The ground-state spin of Mn₁₂ as a cubane inside an eight-membered ring

Sites 1, 2, 3, 4 are Mn⁴⁺ (s = 3/2); sites 5…12 are Mn³⁺ (s = 2). H = Σ J Sᵢ·Sⱼ over 26 bonds (model values, cm⁻¹):
J = 80 on 1–5, 2–7, 3–9, 4–11
J = 20 on 1–2, 1–3, 1–4, 1–6, 1–12, 2–3, 2–4, 2–6, 2–8, 3–4, 3–8, 3–10, 4–10, 4–12
J = 5 on 5–6, 5–12, 6–7, 7–8, 8–9, 9–10, 10–11, 11–12
Without diagonalizing, which total spin from 0 to 22 has the least energy E(S)? M is the total Sᶻ.

Bounds are rounded outwards (lower ones down, upper ones up). Differences and the percentage come from the printed bounds.

Lieb–Mattis fails on the loop 1–2–3–1, with its 3 antiferromagnetic bonds. A best collinear state turns 3…7 down and frustrates 10 bonds, for an energy −1870 + 2×330 = −1210 and |M| = 4. Others tie with it at |M| = 0. A matrix-product state certifies E(0) ≤ −1638.9. Any sector with a lower bound above that is out.

Split H − 200M into solvable pieces and their symmetry images, whose minima add up to a lower bound. S(A) sums the spins on the sites A, and a ⊗ b → c gives the sizes of two spins and of their sum. M′ is a piece's own M:
  55 S₁·S₅ − 82.5M′ is least at 3/2 ⊗ 2 → 1/2: 55×(−4.5) − 82.5×(1/2) = −288.75; likewise S₂·S₇, S₃·S₉ and S₄·S₁₁
  15 S₁·S(5,6,12) − 82.5M′ is least at 3/2 ⊗ 6 → 9/2: 15×(−10.5) − 82.5×(9/2) = −528.75; likewise S₂·S(6,7,8), S₃·S(8,9,10) and S₄·S(10,11,12)
  2.5 S(1,5,6)² − 17.5M′ is least at spin 5/2: 2.5×8.75 − 17.5×(5/2) = −21.875 [8 images]
  10 S(1,2,3,4)² is least at spin 0: 10×0 = 0
Bonds in several pieces get their full J: 55 + 15 + 2×5 = 80 on 1–5; 15 + 5 = 20 on 1–6 (and bonds equivalent by symmetry). The pieces' fields total 2×82.5 + 2×17.5 = 200 on every site. Subtract the squares' s(s+1) terms, 465. The sum is −4×288.75 − 4×528.75 − 8×21.875 − 465 = −3910, so at M = S, E(S) ≥ −3910 + 200S. That reaches −1638.9 at S ≈ 11.36, and excludes S ≥ 12.

A moment bound minimizes ⟨H⟩ requiring only ⟨O†O⟩ ≥ 0 for spin polynomials O of a given degree (at degree 3, scalars and vectors on connected sites), and that S² acts as S(S+1) in the moments used. Optimality adds two facts about a sector's lowest state: ⟨[H, Sᵢ·Sⱼ×Sₖ]⟩ = 0, and ⟨[O, [H, O]]⟩ ≥ 0 for O = Σ c Sᵢ·Sⱼ. Certified bounds on E(S) (costs are for S = 0), with a dash where one wasn't run:
S | multiplets | degree 1 (13 moments, <0.1 s) ≥ | degree 2 (330, 0.8 s) ≥ | + optimality (330, 1 s) ≥ | + degree 3 (2624, 26 s) ≥ | trial ≤
0 | 190,860 | −2034.9 | −1651.1 | −1650.3 | −1640.7 | −1638.9
1 | 548,370 | −2033.1 | −1650.6 | −1649.9 | −1640.5 | −1636.9
2 | 838,126 | −2029.5 | −1649.2 | −1648.5 | −1639.4 | −1634.8
3 | 1,029,896 | −2023.9 | −1647.0 | −1646.3 | −1637.4 | –
4 | 1,111,696 | −2016.0 | −1643.7 | −1643.1 | −1634.3 | –
5 | 1,090,176 | −2005.6 | −1639.3 | −1638.6 | – | –
6 | 986,792 | −1992.0 | −1633.2 | – | – | –
7 | 831,276 | −1974.7 | −1625.1 | – | – | –
8 | 654,476 | −1952.5 | −1613.7 | – | – | –
9 | 482,456 | −1923.9 | −1597.4 | – | – | –
10 | 333,032 | −1886.5 | −1574.4 | – | – | –
11 | 214,996 | −1836.7 | −1479.0 | – | – | –
The spins not listed are already excluded.

Degree 1 removes none; degree 2 removes S = 6 to 11; optimality removes S = 5; degree 3 removes S = 3 and 4. E(0) is enclosed to 1.8 cm⁻¹ (0.11% of 1638.9). The bounds don't decide among S = 0, 1 and 2. The trial energy for S = 1 is 2 cm⁻¹ above that for 0, and E(1) is enclosed to 3.6.

Uncertified, symmetrized ⟨Sᵢ·Sⱼ⟩ at S = 0 in the last relaxation (trial state in brackets), for one bond of each symmetry class: −0.17 (−0.17) on 1–2, −1.56 (−1.55) on 1–3, −4.25 (−4.25) on 1–5, −1.90 (−1.89) on 1–6, 2.51 (2.49) on 5–6.